Three lower bounds compared for a cosh-type well in three-dimensional hyperbolic space

(a) A particle in three-dimensional hyperbolic space of curvature −1 has H = −∇² + V with V = (1/2) cosh²r (ħ²/2m = 1), where r is the distance from a fixed point. E₀ is its lowest energy. Bound E₀ by a solvable potential, by a factorization and by Temple's inequality.
(b) As in (a), with V = 4 cosh²r.

Bounds are rounded outwards (lower ones down, upper ones up), and energy variances are rounded up. Gaps, percentages and ratios of misses come from the rounded numbers as printed.

(a) The ground state has no node, so work among radial states. Here ∇²ψ = ψ″ + 2ψ′ coth r, with weight sinh²r. Put y = sech²r ∈ (0, 1], so that y′ = −2y tanh r, tanh²r = 1 − y and V = 1/(2y).

The Pöschl–Teller potential V₀ = −6y has levels eₙ = 1 − (1 − 2n)² for n < 1/2, and a continuum from 1. Since
  y(V − V₀ − 17/5) = 1/2 − 17y/5 + 6y² = 6(y − 17/60)² + 11/600 ≥ 0
min–max gives E₀ ≥ 17/5.

For real W(r), integrating ‖ψ′ + Wψ‖² by parts gives H = A†A + U, with A = d/dr + W and U = V + div W − W², where div W = W′ + 2W coth r. As A†A ≥ 0, E₀ ≥ inf U, and a number lies under U if the difference can be written with no negative term. With W = (a + by + ky²) tanh r, U = 1/(2y) + 2a − a² + (a² − 2ab + a)y + (2ab − 2ak − b² + 3b − 2k)y² + (2ak + b² − 2bk + 5k)y³ + (2bk − k²)y⁴ + k²y⁵, and inf U is largest near a = 2.83, b = −3.44 and k = 2.24. For W = (17/6 − 7y/2 + 7y²/3) tanh r,
  div W = 17/3 + 17y/6 − 91y²/6 + 35y³/3 and W² = 289/36 − 1003y/36 + 1631y²/36 − 1505y³/36 + 196y⁴/9 − 49y⁵/9
  U = 1/(2y) − 85/36 + 1105y/36 − 2177y²/36 + 1925y³/36 − 196y⁴/9 + 49y⁵/9
  y(U − 21/5) = 1/2 − 1181y/180 + 1105y²/36 − 2177y³/36 + 1925y⁴/36 − 196y⁵/9 + 49y⁶/9 = (y − 1/5)²[(y − 7/10)²[(49/9)(y − 11/10)² + 1539/100] + 4(y − 1099/1800)² + 7019/810000] + 52/5625 + 413y/56250 ≥ 0
so E₀ ≥ 21/5 = 4.2.

Let E₁ be the next level in this sector. The Pöschl–Teller potential V₀ = −20y has levels eₙ = 1 − (3 − 2n)² for n < 3/2, and a continuum from 1. Since
  y(V − V₀ − 25/4) = 1/2 − 25y/4 + 20y² = 20(y − 5/32)² + 3/256 ≥ 0
min–max gives E₁ ≥ 25/4. If E₁ ≥ ρ, then (H − E₀)(H − ρ) ≥ 0, so a state of mean energy η < ρ and variance σ² gives Temple's bounds η − σ²/(ρ − η) ≤ E₀ ≤ η.

For ψ = (1 − y/2)φ with φ = (sech r)^(7/2), (H − 5)ψ = (1/(2y) − 21/2 + 223y/8 − 143y²/8)φ. Averaging over the normalized φ², ⟨yⁿ⁺¹⟩/⟨yⁿ⟩ = (2n + 5)/(2(n + 4)), so ⟨1/y²⟩ = 8, ⟨1/y⟩ = 2, ⟨y⟩ = 5/8, ⟨y²⟩ = 7/16, ⟨y³⟩ = 21/64 and ⟨y⁴⟩ = 33/128. Then
  ‖ψ‖² = ⟨1 − y + y²/4⟩ = 1 − 5/8 + 7/64 = 31/64
  (ψ, (H − 5)ψ) = ⟨1/(2y) − 43/4 + 265y/8 − 509y²/16 + 143y³/16⟩ = 1 − 43/4 + 1325/64 − 3563/256 + 3003/1024 = −33/1024
  ‖(H − 5)ψ‖² = ⟨1/(4y²) − 21/(2y) + 1105/8 − 2413y/4 + 73753y²/64 − 31889y³/32 + 20449y⁴/64⟩ = 2 − 21 + 1105/8 − 12065/32 + 516271/1024 − 669669/2048 + 674817/8192 = 13541/8192
so η = 5 + (−33/1024)/(31/64) = 2447/496 and σ² = (13541/8192)/(31/64) − (33/496)² < 3.41. Thus E₀ ≥ 2447/496 − 3.41/(25/4 − 2447/496) > 2.34.

So 4.20 ≤ E₀ ≤ 4.94, a gap of 18% of the zero-point energy (4.03). Numerically (uncertified) E₀ ≈ 4.531. On the same scale the lower bounds 3.40, 4.20 and 2.34 miss it by 28%, 8.2% and 54%, and the upper by 10%. Here the factorization comes 1.131/0.331 ≈ 3.4 times closer than the solvable potential.

(b) Put y = sech²r ∈ (0, 1], so that y′ = −2y tanh r, tanh²r = 1 − y and V = 4/y.

The Pöschl–Teller potential V₀ = −12y has levels eₙ = 1 − (2 − 2n)² for n < 1, and a continuum from 1. Since
  y(V − V₀ − 69/5) = 4 − 69y/5 + 12y² = 12(y − 23/40)² + 13/400 ≥ 0
min–max gives E₀ ≥ −3 + 69/5 = 54/5.

With W = (a + by + ky²) tanh r, U = 4/y + 2a − a² + (a² − 2ab + a)y + (2ab − 2ak − b² + 3b − 2k)y² + (2ak + b² − 2bk + 5k)y³ + (2bk − k²)y⁴ + k²y⁵, and inf U is largest near a = 5.63, b = −5.43 and k = 2.59. For W = (45/8 − 11y/2 + 11y²/4) tanh r,
  div W = 45/4 + 45y/8 − 22y² + 55y³/4 and W² = 2025/64 − 5985y/64 + 1969y²/16 − 1463y³/16 + 605y⁴/16 − 121y⁵/16
  U = 4/y − 1305/64 + 6345y/64 − 2321y²/16 + 1683y³/16 − 605y⁴/16 + 121y⁵/16
  y(U − 95/8) = 4 − 2065y/64 + 6345y²/64 − 2321y³/16 + 1683y⁴/16 − 605y⁵/16 + 121y⁶/16 = (y − 3/4)²[(121/16)(y² − 7y/4 + 1/2)² + (3905/128)(y − 146/355)² + 204/4615] + (5929/53248)(y − 2/7)² ≥ 0
so E₀ ≥ 95/8 > 11.87.

The Pöschl–Teller potential V₀ = −30y has levels eₙ = 1 − (4 − 2n)² for n < 2, and a continuum from 1. Since
  y(V − V₀ − 175/8) = 4 − 175y/8 + 30y² = 30(y − 35/96)² + 19/1536 ≥ 0
min–max gives E₁ ≥ −3 + 175/8 = 151/8.

For ψ = (1 − y/2)φ with φ = sech⁵r, (H − 12)ψ = (4/y − 29 + 107y/2 − 28y²)φ. Averaging over the normalized φ², ⟨yⁿ⁺¹⟩/⟨yⁿ⟩ = 2(n + 4)/(2n + 11), so ⟨1/y²⟩ = 21/8, ⟨1/y⟩ = 3/2, ⟨y⟩ = 8/11, ⟨y²⟩ = 80/143, ⟨y³⟩ = 64/143 and ⟨y⁴⟩ = 896/2431. Then
  ‖ψ‖² = ⟨1 − y + y²/4⟩ = 1 − 8/11 + 20/143 = 59/143
  (ψ, (H − 12)ψ) = ⟨4/y − 31 + 68y − 219y²/4 + 14y³⟩ = 6 − 31 + 544/11 − 4380/143 + 896/143 = 1/11
  ‖(H − 12)ψ‖² = ⟨16/y² − 232/y + 1269 − 3327y + 17945y²/4 − 2996y³ + 784y⁴⟩ = 42 − 348 + 1269 − 26616/11 + 358900/143 − 191744/143 + 702464/2431 = 3033/2431
so η = 12 + (1/11)/(59/143) = 721/59 and σ² = (3033/2431)/(59/143) − (13/59)² < 2.98. Thus E₀ ≥ 721/59 − 2.98/(151/8 − 721/59) > 11.77.

So 11.87 ≤ E₀ ≤ 12.23, a gap of 4.5% of the zero-point energy (8.07). Numerically (uncertified) E₀ ≈ 12.067. On the same scale the lower bounds 10.80, 11.87 and 11.77 miss it by 16%, 2.4% and 3.7%, and the upper by 2.0%. Here the factorization comes 0.297/0.197 ≈ 1.5 times closer than Temple's inequality.